Testing whether energies add for a linear rotor in an axial field

(a) A linear rotor has H = L² + V with V = −6 cos θ − cos²θ + cos³θ, in units of its rotational constant. E₀ is its lowest energy. The ground state has no node, so work among functions of θ alone. Here ∇²ψ = ψ″ + ψ′ cot θ, with weight sin θ. With c = cos θ ∈ [−1, 1], V = c³ − c² − 6c. Let e₁ and e₂ be the corresponding energies with V replaced by V₁ = −c² and by V₂ = c³ − 6c. Prove or refute the claim E₀ ≥ e₁ + e₂.
(b) As in (a), with V = −6 cos θ − cos²θ + 2 cos³θ (which becomes 2c³ − c² − 6c), V₁ = −6c and V₂ = 2c³ − c².
(c) As in (a), with V = −6 cos θ − cos²θ + 10 cos³θ (which becomes 10c³ − c² − 6c), V₁ = −6c and V₂ = 10c³ − c².

Bounds are rounded outwards (lower ones down, upper ones up). Percentages and bounds on e₁ + e₂ come from the rounded numbers as printed.

(a) Adding the two Hamiltonians counts the kinetic energy twice, so the claim is not automatic. For real W(θ), integrating ‖ψ′ + Wψ‖² by parts gives H = A†A + U, with A = d/dθ + W and U = V + div W − W², where div W = W′ + W cot θ. As A†A ≥ 0, H ≥ inf U, and a number lies under U if the difference can be written with no negative term.

For V₁. With W = ac sin θ, U = a²c⁴ + (−a² + 3a − 1)c² − a, and inf U is largest near a = 0.342. For W = (c/3) sin θ,
  div W = c² − 1/3 and W² = c²/9 − c⁴/9
  U = c⁴/9 − c²/9 − 1/3
  U + 13/36 = c⁴/9 − c²/9 + 1/36 = (1/9)(c² − 1/2)² ≥ 0
so e₁ ≥ −13/36 > −0.37.

For V₂. With W = (bc + a) sin θ, U = b²c⁴ + (2ab + 1)c³ + (a² − b² + 3b)c² + (−2ab + 2a − 6)c − a² − b, and inf U is largest near a = 1.76 and b = −0.565. For W = (7/4 − 9c/16) sin θ,
  div W = −27c²/16 + 7c/2 + 9/16 and W² = −81c⁴/256 + 63c³/32 − 703c²/256 − 63c/32 + 49/16
  U = 81c⁴/256 − 31c³/32 + 271c²/256 − 17c/32 − 5/2
  U + 21/8 = (1 − c)[(169/512)(c − 8/13)² + c²(165/512 − 81c/256)] ≥ 0
so e₂ ≥ −21/8 > −2.63.

For V. Take ψ = 1 + 2c + c², so that ψ′ = (−2c − 2) sin θ. Averaging over the normalized measure, ⟨cⁿ⁺²⟩/⟨cⁿ⟩ = (n + 1)/(n + 3) and odd moments vanish, so ⟨c²⟩ = 1/3, ⟨c⁴⟩ = 1/5 and ⟨c⁶⟩ = 1/7. Then
  norm = ⟨c⁴ + 4c³ + 6c² + 4c + 1⟩ = 1/5 + 2 + 1 = 16/5
  kinetic = ⟨−4c⁴ − 8c³ + 8c + 4⟩ = −4/5 + 4 = 16/5
  potential = ⟨c⁷ + 3c⁶ − 4c⁵ − 26c⁴ − 39c³ − 25c² − 6c⟩ = 3/7 − 26/5 − 25/3 = −1376/105
and E₀ ≤ (16/5 − 1376/105)/(16/5) = −65/21 < −3.09.

So E₀ ≤ −3.09 < −3.00 ≤ e₁ + e₂, and the claim is false. Numerically (uncertified) e₁ ≈ −0.349, e₂ ≈ −2.595 and E₀ ≈ −3.155, so the sum is off by 7.4% of the zero-point energy (2.85).

(b) For V₁. Take ψ = 1 + 2c + c², so that ψ′ = (−2c − 2) sin θ. Averaging over the normalized measure, ⟨cⁿ⁺²⟩/⟨cⁿ⟩ = (n + 1)/(n + 3) and odd moments vanish, so ⟨c²⟩ = 1/3 and ⟨c⁴⟩ = 1/5. Then
  norm = ⟨c⁴ + 4c³ + 6c² + 4c + 1⟩ = 1/5 + 2 + 1 = 16/5
  kinetic = ⟨−4c⁴ − 8c³ + 8c + 4⟩ = −4/5 + 4 = 16/5
  potential = ⟨−6c⁵ − 24c⁴ − 36c³ − 24c² − 6c⟩ = −24/5 − 8 = −64/5
and e₁ ≤ (16/5 − 64/5)/(16/5) = −3.

For V₂. Take ψ = 1 − c/2, so that ψ′ = (1/2) sin θ. Averaging over the normalized measure, ⟨cⁿ⁺²⟩/⟨cⁿ⟩ = (n + 1)/(n + 3) and odd moments vanish, so ⟨c²⟩ = 1/3 and ⟨c⁴⟩ = 1/5. Then
  norm = ⟨c²/4 − c + 1⟩ = 1/12 + 1 = 13/12
  kinetic = ⟨−c²/4 + 1/4⟩ = −1/12 + 1/4 = 1/6
  potential = ⟨c⁵/2 − 9c⁴/4 + 3c³ − c²⟩ = −9/20 − 1/3 = −47/60
and e₂ ≤ (1/6 − 47/60)/(13/12) = −37/65 < −0.56.

For V. With W = a sin θ, U = 2c³ + (a² − 1)c² + (2a − 6)c − a², and inf U is largest near a = 1.25. For W = sin θ,
  div W = 2c and W² = 1 − c²
  U = 2c³ − 4c − 1
  U + 16/5 = 2c³ − 4c + 11/5 = (c − 4/5)²(2c + 44/15) + (4/15)(c − 11/10)² ≥ 0
so E₀ ≥ −16/5 = −3.2.

So e₁ + e₂ ≤ −3.56 < −3.20 ≤ E₀, and the claim is true here. Numerically (uncertified) e₁ ≈ −3.060, e₂ ≈ −0.651 and E₀ ≈ −2.692, so the sum is off by 44% of the zero-point energy (2.31).

(c) For V₁. Take ψ = 1 + c, so that ψ′ = −sin θ. Averaging over the normalized measure, ⟨cⁿ⁺²⟩/⟨cⁿ⟩ = (n + 1)/(n + 3) and odd moments vanish, so ⟨c²⟩ = 1/3. Then
  norm = ⟨c² + 2c + 1⟩ = 1/3 + 1 = 4/3
  kinetic = ⟨−c² + 1⟩ = −1/3 + 1 = 2/3
  potential = ⟨−6c³ − 12c² − 6c⟩ = −4
and e₁ ≤ (2/3 − 4)/(4/3) = −5/2 = −2.5.

For V₂. Take ψ = 1 − 3c/2, so that ψ′ = (3/2) sin θ. Averaging over the normalized measure, ⟨cⁿ⁺²⟩/⟨cⁿ⟩ = (n + 1)/(n + 3) and odd moments vanish, so ⟨c²⟩ = 1/3 and ⟨c⁴⟩ = 1/5. Then
  norm = ⟨9c²/4 − 3c + 1⟩ = 3/4 + 1 = 7/4
  kinetic = ⟨−9c²/4 + 9/4⟩ = −3/4 + 9/4 = 3/2
  potential = ⟨45c⁵/2 − 129c⁴/4 + 13c³ − c²⟩ = −129/20 − 1/3 = −407/60
and e₂ ≤ (3/2 − 407/60)/(7/4) = −317/105 < −3.01.

For V. With W = ac² sin θ, U = a²c⁶ − a²c⁴ + (4a + 10)c³ − c² − (2a + 6)c, and inf U is largest near a = −1.71. For W = −2c² sin θ,
  div W = 4c − 8c³ and W² = 4c⁴ − 4c⁶
  U = 4c⁶ − 4c⁴ + 2c³ − c² − 2c
  U + 2 = 4c⁶ − 4c⁴ + 2c³ − c² − 2c + 2 = (c − 4/5)²[4c²(c + 4/5)² + (c + 1)(28c/25 + 334/125) + 1/25] + (826/3125 − 274c/3125) ≥ 0
so E₀ ≥ −2.

So e₁ + e₂ ≤ −5.51 < −2.00 ≤ E₀, and the claim is true here. Numerically (uncertified) e₁ ≈ −3.060, e₂ ≈ −4.641 and E₀ ≈ −0.565, so the sum is off by 161% of the zero-point energy (4.44).